Two-sided bounds on the π ionization energies of fumaric acid

Fumaric acid, C₄H₄O₄, has the SMILES OC(=O)/C=C/C(=O)O, whose order numbers its heavy atoms. It is held planar, with these (y, z) in Å and their images under (y, z) → (−y, −z): O1 (−0.95, 2.80), C2 (0.07, 1.91), O3 (1.24, 2.25), C4 (−0.43, 0.51), H on O1 (−0.55, 3.69). The other hydrogens lie on the outer bisectors, with C–H = 1.09 Å. Ĥ is the Coulomb Hamiltonian of 10 π electrons (50 more are frozen) in 8 orbitals: π₁² π₂² π₃² π₄² π₅² of Hartree–Fock (RHF) in cc-pVDZ, and the 3 virtual π combinations closest to the STO-3G space. Its rounded integrals define a finite-basis problem, not the continuum one. Energies are in eV, with totals counted from E(RHF) = −453.312 Eh. The Fock levels are π₁ −17.54 (23% each on O1 and O8), π₂ −17.31 (26% each on O1 and O8), π₃ −13.60 (24% each on O1 and O8), π₄ −13.38 (26% each on O3 and O7), π₅ −11.26 (39% each on C4 and C5), π₆ 3.32 (23% each on C4 and C5), π₇ 7.30 (32% each on C2 and C6) and π₈ 10.12 (27% each on C4 and C5). Percentages are uncertified weights of orbitals on atoms and, below, of vectors in excitations i → a of the RHF determinant (only the largest are listed).

ψ is the lowest of 600 ¹Ag states (in C₂h). Bound the vertical ionization energies I₁ ≤ I₂ ≤ …, counted within each symmetry, to ²Au and ²Bg states of C₄H₄O₄⁺ in the same orbitals, with trial spaces of up to n + 1 holes and n particles (1h, 2h1p, …) and sharp floors under higher levels. Bounds are rounded outwards. Widths are taken from the printed bounds; other table entries, intermediate steps and diagnostics use unrounded values.

As exceptions, the intervals for I + ε and comparisons between bounds come from the printed numbers. In the tables, the Ritz value θ₁ is an upper bound, and so is rounded up.

A converged Temple bound fixes ψ's energy at −1.9350. Counted from there, Ritz values θ_j are upper bounds on I_j. Let W be the Gram matrix of their residuals, with W₁₁ = σ₁². Let β_m be level m + 1, rounded down after an untimed diagonalization and proved by a Cholesky factorization, so that I_(m+1) ≥ β_m. If θ_m < β_m, the eigenvalues of the m×m matrix θ_j δ_jk − W_jk/√((β_m − θ_j)(β_m − θ_k)) are lower bounds on I₁ to I_m (Lehmann; Temple for m = 1).

²Au has 1176 states, beginning with 86% π₅ hole, 81% π₃ hole, 73% π₁ hole and 55% π₄ π₅ → π₆, and β₁ = 12.76, β₂ = 16.23 and β₃ = 18.03. The bare π₅ hole has θ = 11.255 + 1.935, and 22% of its variance is from 2h1p terms; its largest part is 10% π₃ π₄ π₅ → π₆ π₇. At 3h2p, θ₁ = 11.213, θ₂ = 12.946, W₁₁ = 4.329, W₂₂ = 6.958 and |W₁₂| = 1.657. Temple gives I₁ ≥ 11.213 − 4.329/(12.76 − 11.213) ≈ 8.41. For m = 2 the diagonal is 11.213 − 4.329/5.017 = 10.35 and 12.946 − 6.958/3.284 = 10.83, and the coupling 1.657/√(5.017×3.284) = 0.408, so I₁ ≥ 10.11 and I₂ ≥ 11.06.
space | size | ms | θ₁ | σ₁ | I₁ ≥ (m = 1) | I₁ ≥ (m = 2) | I₁ ≥ (m = 3) | I₂ without β₁ | I₃ without β₂
1h | 3 | 11 | 13.20 | 6.47 | – | −62.91 | – | [−0.42, 15.54] | ≤ 19.48
2h1p | 40 | 10 | 12.54 | 6.10 | −152 | −8.19 | – | [2.45, 14.46] | ≤ 18.06
3h2p | 236 | 16 | 11.22 | 2.08 | 8.41 | 10.11 | 9.90 | [11.06, 12.95] | [11.70, 16.53]
4h3p | 640 | 72 | 11.14 | 1.40 | 9.93 | 10.75 | 10.85 | [12.13, 12.84] | [14.31, 16.31]
5h4p | 1015 | 220 | 11.1017 | 0.235 | 11.0683 | 11.0907 | 11.0935 | [12.739, 12.769] | [16.07, 16.24]
6h5p | 1156 | 280 | 11.1009 | 0.0723 | 11.0976 | 11.0998 | 11.1000 | [12.7587, 12.7673] | [16.195, 16.232]
At 4h3p, m = 3 is 4.2 times as tight as Temple.

²Bg has 1176 states, beginning with 83% π₄ hole, 75% π₂ hole, 43% π₅² → π₆ and 21% π₄² → π₆, and β₁ = 15.98, β₂ = 17.09 and β₃ = 18.58. The bare π₄ hole has θ = 13.384 + 1.935, and 32% of its variance is from 2h1p terms; its largest part is 6.4% π₄ π₅² → π₆². At 3h2p, Temple gives I₁ ≥ 12.614 − 2.773²/(15.98 − 12.614) ≈ 10.32.
space | size | ms | θ₁ | σ₁ | I₁ ≥ (m = 1) | I₁ ≥ (m = 2) | I₁ ≥ (m = 3) | I₂ without β₁
1h | 2 | 7 | 15.32 | 7.42 | −68.11 | – | – | ≤ 19.25
2h1p | 40 | 10 | 14.03 | 6.22 | −5.77 | – | – | ≤ 17.85
3h2p | 234 | 11 | 12.62 | 2.77 | 10.32 | 4.47 | −9.54 | [11.36, 16.28]
4h3p | 640 | 67 | 12.48 | 1.70 | 11.64 | 11.43 | 11.95 | [14.51, 16.07]
5h4p | 1012 | 210 | 12.416 | 0.419 | 12.366 | 12.378 | 12.387 | [15.86, 15.99]
6h5p | 1156 | 290 | 12.4138 | 0.205 | 12.4020 | 12.4047 | 12.4069 | [15.957, 15.986]
At 5h4p, m = 3 is 1.7 times as tight as Temple. At 3h2p, m = 3 is 9.6 times looser than Temple.

The best bounds, including those from β, compare with Koopmans' theorem (ε is the Fock level, as rounded) as follows, for the distinct tabulated levels enclosed to within 2 eV:
state | largest part | I | width/I | Koopmans' −ε | I + ε
1 ²Au | 86% π₅ hole | [11.1000, 11.1009] | 0.0081% | 11.26 | [−0.1600, −0.1591]
1 ²Bg | 83% π₄ hole | [12.4069, 12.4138] | 0.056% | 13.38 | [−0.9731, −0.9662]
2 ²Au | 81% π₃ hole | [12.76, 12.7673] | 0.057% | 13.60 | [−0.8400, −0.8327]
2 ²Bg | 75% π₂ hole | [15.98, 15.986] | 0.038% | 17.31 | [−1.330, −1.324]
3 ²Au | 73% π₁ hole | [16.23, 16.232] | 0.012% | 17.54 | [−1.310, −1.308]